Three spinless fermions in a triple well, in one dimension

Three spinless fermions (ħ = m = 1) move in the continuum on the whole line, in the potential v(x) = −4.5 exp(−(x + 2.5)²) − 4 exp(−x²) − 4 exp(−(x − 2.5)²). They have the softened dipolar repulsion w(r) = 1/(r² + 0.5625)^(3/2). E is the lowest level, and E′ the second level.

Bounds, including those on v and orbital energies, are rounded outwards (lower ones down, upper ones up). Gaps come from the printed numbers.

Cutting the line at ±9 with Neumann conditions can only lower E, and v ≥ −0.001 outside. With one, two or three particles out there, their repulsion dropped and the rest bounded as below, the energy is at least −6.152 − 0.001 = −6.153, −3.260 − 2 × 0.001 = −3.262 or −3 × 0.001 = −0.003. So a lower bound for |x| < 9 holds on the whole line, up to −6.153.

Inside the cuts, orbitals 1 to 5 have energies of at least −3.260, −2.942, −2.755, −1.415, −0.960. Dropping w gives E ≥ −3.260 − 2.942 − 2.755 = −8.957.

A preliminary trial state gives E ≤ −8.74. Bazley's inequality w ≥ P[P(w + c)⁻¹P]⁻¹P − c holds for any projection P and shift c > 0. If P keeps the orbital products with energy under the cutoff −8.74 + 3c, all others stay at or above −8.74, and a finite matrix gives the bound. Projected singly, the pairs in the orbitals (1,2,3), even or odd under exchange, would trade means for harmonic means:
pair | number | ⟨w⟩ | 1/⟨1/(w + 0.3)⟩ − 0.3
(1,2) odd | 1 | 0.156 − 0.094 ≈ 0.062 | 0.046
(1,3) odd | 1 | 0.111 − 0.056 ≈ 0.055 | 0.039
(2,3) odd | 1 | 0.665 − 0.565 ≈ 0.100 | 0.075
First order is about −8.957 + 0.062 + 0.055 + 0.100 ≈ −8.740. The cutoff −7.84 keeps one state and gives −8.789. The best trial state's main configurations in the first eight orbitals have these uncertified weights.
orbitals | energy | in that matrix's lowest state | in the best trial state
(1,2,3) | −3.260 − 2.942 − 2.755 = −8.957 | 1.0000 | 0.9955
(2,3,4) | −2.942 − 2.755 − 1.415 = −7.112 | left out | 0.0010
(1,3,5) | −3.260 − 2.755 − 0.960 = −6.975 | left out | 0.0010
(1,2,4) | −3.260 − 2.942 − 1.415 = −7.617 | left out | 0.0008
(1,3,4) | −3.260 − 2.755 − 1.415 = −7.430 | left out | 0.0005
(2,3,5) | −2.942 − 2.755 − 0.960 = −6.657 | left out | 0.0004
all others | – | under 0.0005 | 0.0008

Rayleigh–Ritz with walls at ±9 gives upper bounds, and gaps are relative to w's effect, 0.207.
c | cutoff | Neumann states | lower | upper | gap | time
0.3 | −7.84 | 1 | −8.789 | −8.738 | 25% | 40 ms
0.7 | −6.64 | 7 | −8.761 | −8.746 | 7.2% | 40 ms
1 | −5.74 | 17 | −8.757 | −8.746 | 5.3% | 50 ms
1.5 | −4.24 | 48 | −8.7531 | −8.7490 | 2.0% | 50 ms
2 | −2.74 | 117 | −8.7517 | −8.7496 | 1.0% | 70 ms
3 | 0.26 | 394 | −8.75068 | −8.75008 | 0.29% | 0.14 s
5 | 6.26 | 1425 | −8.75034 | −8.75022 | 0.058% | 1.3 s
So −8.75034 ≤ E ≤ −8.75022. Removing particles in turn leaves two particles in [−6.15194, −6.15193], costing 2.59828 to 2.59841, then one particle in [−3.25952, −3.25951], costing 2.89241 to 2.89243.

The same method encloses the other states.
state | bound without w (inside the cuts) | main orbitals and weight | lower | upper | minus E
second level | −7.617 | (1,2,4), 78% | −7.1679 | −7.1639 | [1.58232, 1.58644]
third level | −7.430 | (1,3,4), 68% | −6.9118 | −6.9074 | [1.83842, 1.84294]

Other repulsions give:
w | E | E′ − E
0.1/(r² + 0.5625)^(3/2) | [−8.93384, −8.93381] | [1.37482, 1.37498]
0.25/(r² + 0.5625)^(3/2) | [−8.90204, −8.90195] | [1.42131, 1.42202]
0.5/(r² + 0.5625)^(3/2) | [−8.85029, −8.85004] | [1.48554, 1.48769]
1.5/(r² + 0.5625)^(3/2) | [−8.65531, −8.65444] | [1.65334, 1.65941]